Consistent marginals for the spin-1 Heisenberg J₁–J₂ chain with rhombic anisotropy and a field along x

Each site n ∈ ℤ has a spin Sₙ of length 1 (ħ = 1), and

H = Σₙ [Sₙ·Sₙ₊₁ + 2 Sₙ·Sₙ₊₂ − [(Sˣₙ)² − (Sʸₙ)²] − Sˣₙ].

Bound the ground-state energy per site, e, by requiring a cluster's density matrix to look translation invariant.

Gaps and percentages come from the printed, rounded numbers.

On S₁S₂S₃, sharing each term equally among its copies gives

K = (1/2) (S₁·S₂ + S₂·S₃) + 2 S₁·S₃ − (1/3) [(Sˣ₁)² − (Sʸ₁)² + (Sˣ₂)² − (Sʸ₂)² + (Sˣ₃)² − (Sʸ₃)² + Sˣ₁ + Sˣ₂ + Sˣ₃],

whose translates add up to H. The lowest of the 27 levels of K is −4.5897. So e ≥ −4.590 (bounds are verified and rounded outwards). Averaged over translations, the true state has the same reduced density matrix (marginal) on S₁S₂ and S₂S₃, and minimizing ⟨K⟩ under that condition raises the bound to −4.115. To see what matters, each row below requires one more operator to have the same mean on all its copies in the cluster. Each was picked for its gain and simplicity, from up to 13 tried at that step.

operator | copies' means in the previous optimal density matrix | e ≥ | part of the full gain so far
Sˣₙ | −0.0002, 0.89, −0.0002 | −4.385 | 43%
(Sˣₙ)² − (Sʸₙ)² | 0.15, 1.00, 0.15 | −4.116 | 99.8%

The multipliers of these conditions add terms that cancel between translates. Rounded, they give the certificate

K′ = 0.5 S₁·S₂ + 0.5 S₂·S₃ + 2 S₁·S₃ − 0.5 [(Sˣ₁)² − (Sʸ₁)²] − 0.5 [(Sˣ₃)² − (Sʸ₃)²] − 0.5 Sˣ₁ − 0.5 Sˣ₃.

The lowest of the 27 levels of K′ is −4.1176. So e ≥ −4.118. The last row's −4.116 uses the multipliers before rounding, and the full −4.115 uses all the conditions, in separate certificates.

Matrix-product states of bond dimension χ give e ≤ −2.790 (χ = 2), −3.016 (χ = 4), −3.043 (χ = 8), −3.049 (χ = 16) and −3.051 (χ = 32). The best product state found has −2.533, so the correlation energy is about 0.518. The table's three lower bounds impose no condition, equal means for the terms of H, and equal marginals. The gap from the third to −3.051 is given relative to the correlation energy.

cluster | states | no condition | terms of H | marginals | gap | time
S₁S₂S₃ | 27 | −4.590 | −4.116 | −4.115 | 205% | 0.01 s
S₁…S₄ | 81 | −4.206 | −4.114 | −4.112 | 205% | 0.06 s

Hence −4.112 ≤ e ≤ −3.051. The lower bound comes from the marginals on S₁…S₄, by a separate certificate that is not printed. On S₁…S₄, operators outside H close 0.2% of the gap left at −4.114.

uncertified mean | optimum on 3 spins | on 4 | trial state
Sₙ·Sₙ₊₁ | −0.008 | −0.0001 | −0.063
Sₙ·Sₙ₊₂ | −1.938 | −1.944 | −1.298
(Sˣₙ)² − (Sʸₙ)² | 0.228 | 0.221 | 0.385
Sˣₙ | 0.003 | 0.002 | 0.008

The optimum has entropy 1.53 bits on S₁S₂S₃ but 3.06 on S₁S₂, a drop that no translation-invariant state can have. On S₁…S₄ the drop is 1.5 bits.

With coefficient g on O = Sˣₙ, equal marginals within S₁…S₄ and freshly optimized trial states with χ ≤ 16 give:

g | e ≥ | e ≤ | product state | gap | ⟨O⟩ at the optimum | in the trial state
−0.25 | −4.111 | −3.046 | −2.531 | 207% | 0.001 | 0.001
−0.5 | −4.111 | −3.047 | −2.532 | 207% | 0.001 | 0.003
−1 | −4.112 | −3.049 | −2.533 | 206% | 0.002 | 0.007
−1.5 | −4.113 | −3.054 | −2.536 | 204% | 0.004 | 0.014
−2 | −4.116 | −3.066 | −2.541 | 200% | 0.006 | 0.035